Low levels of a Jaffe halo, bounded by tangent power laws

In the continuum in three dimensions, H = −½∇² + V(r) (ħ = 1, unit mass), with V(r) = −0.5 ln(1 + 1/r). A level (n,ℓ) has n radial nodes and angular momentum ℓ. Bound (0,0), (0,1), (0,2), (1,1), (0,3), (1,2), (0,4), (2,1) and (3,0), with errors relative to each level's binding energy.

Bounds are rounded outwards (lower ones down, upper ones up). Errors and gaps come from the printed numbers.

Here V′ = 0.5/(r(1 + r)) is positive, and V″ = −0.5(1 + 2r)/(r²(1 + r)²). If V is a convex function of h(r), each tangent c + a h lies below V and bounds every level from below, by min–max. Concavity gives upper bounds. Any contact radius t is valid. The tables round the best t, and give the tangent's a and c, the level in the potential a h, and the bound that results. Errors are measured from the middle of the node count's intervals, in the last table.

For h = −1/r, rV″ + 2V′ = 0.5/(r(1 + r)²) is positive, so V is convex in h. Then a = 0.5t/(1 + t) and c = 0.5/(1 + t) − 0.5 ln(1/t + 1). The Coulomb levels give E ≥ c − 0.5a²/N², with N = n + ℓ + 1. This is best where t³V′ = 0.5t²/(1 + t) equals N².
level | N | t | a | c | level of a h | lower | error
(0,0) | 1 | 2.7 | 0.36486 | −0.02241 | −0.06656 | −0.0890 | 12%
(0,1) | 2 | 8.9 | 0.449495 | −0.002737 | −0.025256 | −0.02800 | 2.7%
(0,2) | 3 | 18.9 | 0.47487 | −0.000653 | −0.012528 | −0.01319 | 0.98%
(1,1) | 3 | 18.9 | 0.47487 | −0.000653 | −0.012528 | −0.01319 | 4.1%
(0,3) | 4 | 33 | 0.485294 | −0.0002206 | −0.0073597 | −0.007581 | 0.41%
(1,2) | 4 | 33 | 0.4853 | −0.000221 | −0.007360 | −0.00759 | 1.7%
(0,4) | 5 | 51 | 0.49038 | −0.0000937 | −0.0048095 | −0.004904 | 0.22%
(2,1) | 4 | 33 | 0.4853 | −0.000221 | −0.007360 | −0.00759 | 4.2%
(3,0) | 4 | 33 | 0.4853 | −0.000221 | −0.007360 | −0.00759 | 10%

For h = r², rV″ − V′ = −0.5(2 + 3r)/(r(1 + r)²) is negative, so V is concave in h. Then a = 0.25/(t²(1 + t)) and c = −0.5 ln(1/t + 1) − 0.25/(1 + t). The oscillator gives E ≤ c + M√(0.5a), with M = 4n + 2ℓ + 3. This is best where t³V′ = 0.5t²/(1 + t) equals 0.25M².
level | M | t | a | c | level of a h | upper | error
(0,0) | 3 | 5.3 | 0.0014127 | −0.12610 | 0.07973 | −0.0463 | 42%
(0,1) | 5 | 13.4 | 0.000096687 | −0.05335 | 0.03476 | −0.0185 | 32%
(0,2) | 7 | 25 | 0.00001538 | −0.02923 | 0.01941 | −0.0098 | 25%
(1,1) | 9 | 41 | 3.541×10⁻⁶ | −0.01800 | 0.01198 | −0.0060 | 53%
(0,3) | 9 | 41 | 3.5410×10⁻⁶ | −0.018001 | 0.011975 | −0.00602 | 20%
(1,2) | 11 | 61 | 1.0836×10⁻⁶ | −0.012163 | 0.008097 | −0.00406 | 46%
(0,4) | 11 | 61 | 1.0836×10⁻⁶ | −0.012163 | 0.008097 | −0.00406 | 17%
(2,1) | 13 | 85 | 4.0235×10⁻⁷ | −0.008755 | 0.005831 | −0.00292 | 60%
(3,0) | 15 | 113 | 1.7174×10⁻⁷ | −0.006598 | 0.004396 | −0.00220 | 68%

For h = ln r, rV″ + V′ = −0.5/(1 + r)² is negative, so V is concave in h. Then a = 0.5/(1 + t) and c = −0.5 ln(t)/(1 + t) − 0.5 ln(1/t + 1). By scaling, E ≤ c + a[ε − ½ ln(2a)], where ε is a node-count bound for −∇² + ln r.
level | ε | t | a | c | level of a h | upper | error
(0,0) | 1.0444 | 3.8 | 0.10417 | −0.25587 | 0.19049 | −0.0653 | 18%
(0,1) | 1.6412 | 10.7 | 0.042735 | −0.14597 | 0.12269 | −0.0232 | 15%
(0,2) | 2.0134 | 22 | 0.02174 | −0.08942 | 0.07785 | −0.0115 | 12%
(1,1) | 2.151 | 28 | 0.01724 | −0.07500 | 0.06611 | −0.0088 | 31%
(0,3) | 2.2842 | 36 | 0.0135135 | −0.062125 | 0.055266 | −0.00685 | 9.3%
(1,2) | 2.3875 | 45 | 0.0108696 | −0.052366 | 0.046759 | −0.00560 | 25%
(0,4) | 2.4972 | 55 | 0.0089286 | −0.044789 | 0.040267 | −0.00452 | 7.6%
(2,1) | 2.491 | 55 | 0.00892857 | −0.044789 | 0.040211 | −0.00457 | 37%
(3,0) | 2.5958 | 67 | 0.00735294 | −0.038324 | 0.034600 | −0.00372 | 46%

A validated node count gives the true levels. They are shown with the gap between the best bounds above, the uncertified mean radius, and the local power 1 + rV″/V′ there:
level | E between | envelope gap | ⟨r⟩ | power
(0,0) | −0.07975 and −0.07974 | 30% | 4.26 | −0.81
(0,1) | −0.027263 and −0.027262 | 18% | 11.3 | −0.92
(0,2) | −0.013063 and −0.013062 | 13% | 22.2 | −0.96
(1,1) | −0.012666 and −0.012665 | 35% | 27.1 | −0.96
(0,3) | −0.0075502 and −0.0075501 | 9.7% | 37.2 | −0.97
(1,2) | −0.0074598 and −0.0074597 | 27% | 43.8 | −0.98
(0,4) | −0.0048931 and −0.0048930 | 7.8% | 56.1 | −0.98
(2,1) | −0.007288 and −0.007287 | 41% | 49.0 | −0.98
(3,0) | −0.006894 and −0.006893 | 56% | 53.9 | −0.98

Of the eight steps between these levels in order of energy, the envelopes prove (0,0) < (0,1), (0,1) < (0,2) and (1,1) < (0,3). Convexity in −1/r itself (Baumgartner–Grosse–Martin) puts (1,1) above (0,2), (1,2) above (0,3), (2,1) above (1,2) and (3,0) above (2,1), in fact by 0.00040, 0.000090, 0.00017 and 0.00039. Concavity in r² puts (1,1) below (0,3) and (1,2) below (0,4), in fact by 0.0051 and 0.0026.